7 to 37 fermions held together by a linear potential

N identical fermions move in the three-dimensional continuum at zero total momentum, with H = Σpᵢ²/2m + Σv(rᵢⱼ) over all pairs and v(r) = r. Units are ħ = m = 1. They have two spin states. Bound the bottom E of the spectrum when these hold 5 + 2, 8 + 8 or 35 + 2 particles.

Bounds are rounded outwards (lower ones down, upper ones up), with each boson energy in the summary rounded up. Gaps come from the printed numbers.

Pairs. At zero total momentum H is the sum over pairs of ap² + v with a = 2/N (Hall–Post), so an even pair is above that operator's lowest even level, and an odd pair above its lowest odd one. Even pairs outnumber odd ones by at most Σ(column − row) over the Young diagram whose columns are the spin populations.
Stars. H is also half the sum, over each choice of a central particle, of the others moving independently around it in ap² + v with a = 1/(N − 1) (Lévy-Leblond). They must fill its levels by Pauli's rule. Let Fₙ be the sum of the lowest n states; labels such as 1p count the levels within a partial wave. A spin state with n particles then contributes [(N − n)Fₙ + nFₙ₋₁]/2.
Upper bounds come from determinants of oscillator orbitals, the lowest being exp(−r²/2s), filled in the order x, y, z, xx, xy, xz, yy, …. With Q quanta, their internal kinetic energy is (Q + (3/2)(N − 1))/2s, and their potential energy is a sum of Talmi integrals Iₖ, the means of v in the densities r²ᵏ exp(−r²/2s). As v is concave in r², any tangent α + λr² lies above it, and that solvable problem bounds E from the same side (envelope theory).

N = 5 + 2. At a = 2/7 the even and odd levels are at least 1.539 and 2.213. The diagram gives −9, so at least 15 of the 21 pairs are odd, and E ≥ 6 × 1.539 + 15 × 2.213 ≥ 42.42. At a = 1/6 the lowest states are at or above 1.286 (1s), 1.849 (1p ×3) and 2.249 (2s), so E ≥ F₅ + 2.5 F₄ + 2.5 F₂ + F₁ = 1 × 9.082 + 2.5 × 6.833 + 2.5 × 3.135 + 1 × 1.286 ≥ 35.28. The determinant has Q = 6 and ⟨H⟩ = 7.5/s + (81/16)I₀ + (231/16)I₁ − (33/16)I₂ + (57/16)I₃. At s = 0.489, I₀, I₁, … ≈ 1.116, 1.488, 1.785, 2.040, so ⟨H⟩ ≈ 15.34 + 30.72 and E ≤ 46.06. The tangent at r = 1.53 has α ≈ 0.7650 and λ ≈ 0.3268, so E ≤ 21α + 15√(14λ) ≤ 48.15.

N = 8 + 8. At a = 1/8 the even and odd levels are at least 1.169 and 1.680. The diagram gives −48, so at least 84 of the 120 pairs are odd, and E ≥ 36 × 1.169 + 84 × 1.680 ≥ 183.2. At a = 1/15 the lowest states are at or above 0.948 (1s), 1.362 (1p ×3), 1.657 (2s) and 1.722 (1d ×5), so E ≥ 8 F₈ + 8 F₇ = 8 × 11.857 + 8 × 10.135 ≥ 175.9. The determinant has Q = 22 and ⟨H⟩ = 22.25/s + (345/16)I₀ + (137/2)I₁ − (77/8)I₂ + (63/2)I₃ + (129/16)I₄. At s = 0.298, I₀, I₁, … ≈ 0.87112, 1.1615, 1.3938, 1.5929, 1.7699, so ⟨H⟩ ≈ 74.7 + 149.4 and E ≤ 224.1. The tangent at r = 1.3 has α ≈ 0.6500 and λ ≈ 0.3846, so E ≤ 120α + 44.5√(32λ) ≤ 234.2.

N = 35 + 2. At a = 2/37 the even and odd levels are at least 0.884 and 1.270. The diagram gives −594, so at least 630 of the 666 pairs are odd, and E ≥ 36 × 0.884 + 630 × 1.270 ≥ 831.9. At a = 1/36 the lowest states are at or above 0.708 (1s), 1.017 (1p ×3), 1.238 (2s), 1.286 (1d ×5), 1.479 (2p ×3), 1.529 (1f ×7), 1.671 (3s), 1.704 (2d ×5) and 1.754 (1g ×9), so E ≥ F₃₅ + 17.5 F₃₄ + 17.5 F₂ + F₁ = 1 × 52.544 + 17.5 × 50.790 + 17.5 × 1.725 + 1 × 0.708 ≥ 972.2. The determinant has Q = 106 and ⟨H⟩ ≈ 80/s + 1859.5 √s. At s = 0.195, ⟨H⟩ ≈ 410.3 + 821.1 and E ≤ 1231.4. The tangent at r = 1.29 has α ≈ 0.6450 and λ ≈ 0.3876, so E ≤ 666α + 160√(74λ) ≤ 1286.5.

Summary. The first bound puts every pair in the even level. The gap is between the best lower bound and the upper one, relative to the trial state's kinetic energy.
N | no Pauli rule | parity | stars | upper bound | gap
5 + 2 | 32.31 | 42.42 | 35.28 | 46.06 | 24% (parity)
8 + 8 | 140.2 | 183.2 | 175.9 | 224.1 | 55% (parity)
35 + 2 | 588.7 | 831.9 | 972.2 | 1231.4 | 63% (stars)
Subtracting the energy of a Gaussian state of as many bosons proves that antisymmetry costs at least 42.42 − 32.44 = 9.98 for N = 7, 183.2 − 140.7 = 42.5 for N = 16 and 972.2 − 590.5 = 381.7 for N = 37.